The scattering length of the potential r e^(−r) + e^(−4r) in the s wave, bounded by its Born series

In the continuum in three dimensions, H = −∇² + g v(r) (ħ = 1, mass ½), with v(r) = r e^(−r) + e^(−4r). At zero energy and ℓ = 0 the radial function R approaches 1 − a/r. How tightly do N Born terms confine a at g = 1 and g = −0.61, and what changes with v multiplied by e^(−r)?

Bounds are rounded outwards (lower ones down, upper ones up), as is the limit on the eigenvalues x, but coefficients in formulas go to the nearest. Percentages, except shares of μ, come from the printed numbers.

Expand r R = Σ(−g)ⁿfₙ from the free solution f₀ = r. Later orders are bounded and solve −fₙ₊₁″ = v fₙ with fₙ₊₁(0) = 0. Then a = m₀g − m₁g² + m₂g³ − …, with mₙ = fₙ₊₁(∞).

v f₀ = r²e^(−r) + r e^(−4r)
f₁ = 193/32 − (6 + 4r + r²)e^(−r) − (1/32 + r/16)e^(−4r)
m₀ = 193/32 = 6.03125
v f₁ = 193r e^(−r)/32 − (6r + 4r² + r³)e^(−2r) + 193e^(−4r)/32 − (6 + 129r/32 + 17r²/16)e^(−5r) − (1/32 + r/16)e^(−8r)
f₂ = 21437493/2560000 − (193/16 + 193r/32)e^(−r) + (15/4 + 37r/8 + 7r²/4 + r³/4)e^(−2r) − 193e^(−4r)/512 + (3147/10000 + 781r/4000 + 17r²/400)e^(−5r) + (3/4096 + r/1024)e^(−8r)
m₁ = 21437493/2560000 ≈ 8.374021
m₂ ≈ 12.40180, m₃ ≈ 18.51266, m₄ ≈ 27.66698, m₅ ≈ 41.35564, m₆ ≈ 61.81879

These are moments of a positive measure μ on the eigenvalues x of the Birman–Schwinger kernel K = √v (−∇²)⁻¹ √v, and a = ∫ g dμ/(1 + gx). Here Tr K = 33/16 = 2.0625 and Tr K² = 147709/64000 ≈ 2.3080, which exceeds each x², so 0 < x < 1/0.65. For g > −0.65, Jensen's inequality for dμ shows that (193g/32)/(1 + 1.38844g) is below a for repulsion and above it for attraction. For x dμ it gives a ≤ 193g/32 − 8.37402g²/(1 + 1.48098g). For (1 − 0.65x)dμ, whose mean is (m₁ − 0.65m₂)/(m₀ − 0.65m₁) ≈ 0.531939, it gives a ≥ 0.898962g/(1 + 0.531939g) + 5.13229g/(1 + 20g/13). With m₀m₂ − m₁² ≈ 4.6741, m₀m₃ − m₁m₂ ≈ 7.8015 and m₁m₃ − m₂² ≈ 1.2208, the two-point Gauss rule sharpens the first formula to (193g/32 + 1.69272g²)/(1 + 1.66910g + 0.261181g²). Decimals are shown rounded, while these formulas, the Born sums and the bounds use unrounded ones. The tables use such rules for N moments, fixing nodes at the ends of the range as needed (Radau, Lobatto), and gaps are relative to a as found by direct integration.

At g = 1 the series diverges, its radius being below m₀/m₁ ≈ 0.7202:
N | Born sum | lower | upper | gap
1 | 6.031 | 2.37 | 6.04 | 139%
2 | −2.343 | 2.52 | 2.733 | 8.1%
3 | 10.06 | 2.608 | 2.656 | 1.8%
4 | −8.454 | 2.63591 | 2.6454 | 0.36%
5 | 19.21 | 2.63622 | 2.636667 | 0.017%
6 | −22.14 | 2.6366194 | 2.636647 | 0.0010%
Direct integration (uncertified) gives 2.6366205, so the upper bound has 93% of the slack at N = 4.

At g = −0.61 the sector has no bound state, since 0.61 < 0.65:
N | Born sum | lower | upper | gap
1 | −3.679 | −59.8 | −3.6 | 145%
2 | −6.795 | −54.4 | −24.0 | 79%
3 | −9.610 | −51.7 | −35.9 | 41%
4 | −12.17 | −48.1 | −38.579 | 25%
5 | −14.51 | −40.0 | −38.6732 | 3.4%
6 | −16.64 | −38.740 | −38.677519 | 0.16%
7 | −18.58 | −38.6788 | −38.6775947 | 0.0031%
Direct integration (uncertified) gives −38.6775965, so the four-term sum misses by 69% and the Gauss rule by 0.25%.

With v multiplied by e^(−r):
v f₀ = r²e^(−2r) + r e^(−5r)
f₁ = 391/1000 − (3/8 + r/2 + r²/4)e^(−2r) − (2/125 + r/25)e^(−5r)
m₀ = 391/1000 = 0.391
v f₁ = 391r e^(−2r)/1000 − (3r/8 + r²/2 + r³/4)e^(−4r) + 391e^(−5r)/1000 − (3/8 + 129r/250 + 29r²/100)e^(−7r) − (2/125 + r/25)e^(−10r)
f₂ = 55677553/768320000 − (391/4000 + 391r/4000)e^(−2r) + (15/512 + 37r/512 + 7r²/128 + r³/64)e^(−4r) − 391e^(−5r)/25000 + (27339/2401000 + 1193r/85750 + 29r²/4900)e^(−7r) + (3/12500 + r/2500)e^(−10r)
m₁ ≈ 0.07246662
m₂ ≈ 0.01443322, m₃ ≈ 0.002903081
Now Tr K = 29/100 = 0.29 and Tr K² = 2325279/54880000 ≈ 0.042370, so 0 < x < 1/4.8. For g > −4.8, 0.0668585g/(1 + 0.0738446g) + 0.324142g/(1 + 5g/24) ≤ a ≤ 391g/1000 − 0.0724666g²/(1 + 0.199171g). At g = 1 that is 0.330515 ≤ a ≤ 0.330570, around the integrated 0.33055030, a gap of 0.017% instead of 1.8%. The Gauss rule (391g/1000 + 0.0164883g²)/(1 + 0.227506g + 0.00525160g²) gives a ≥ 0.33055016. Numerically, the largest x is 1/4.962 instead of 1/0.6690, and its share of μ 91% instead of 92%.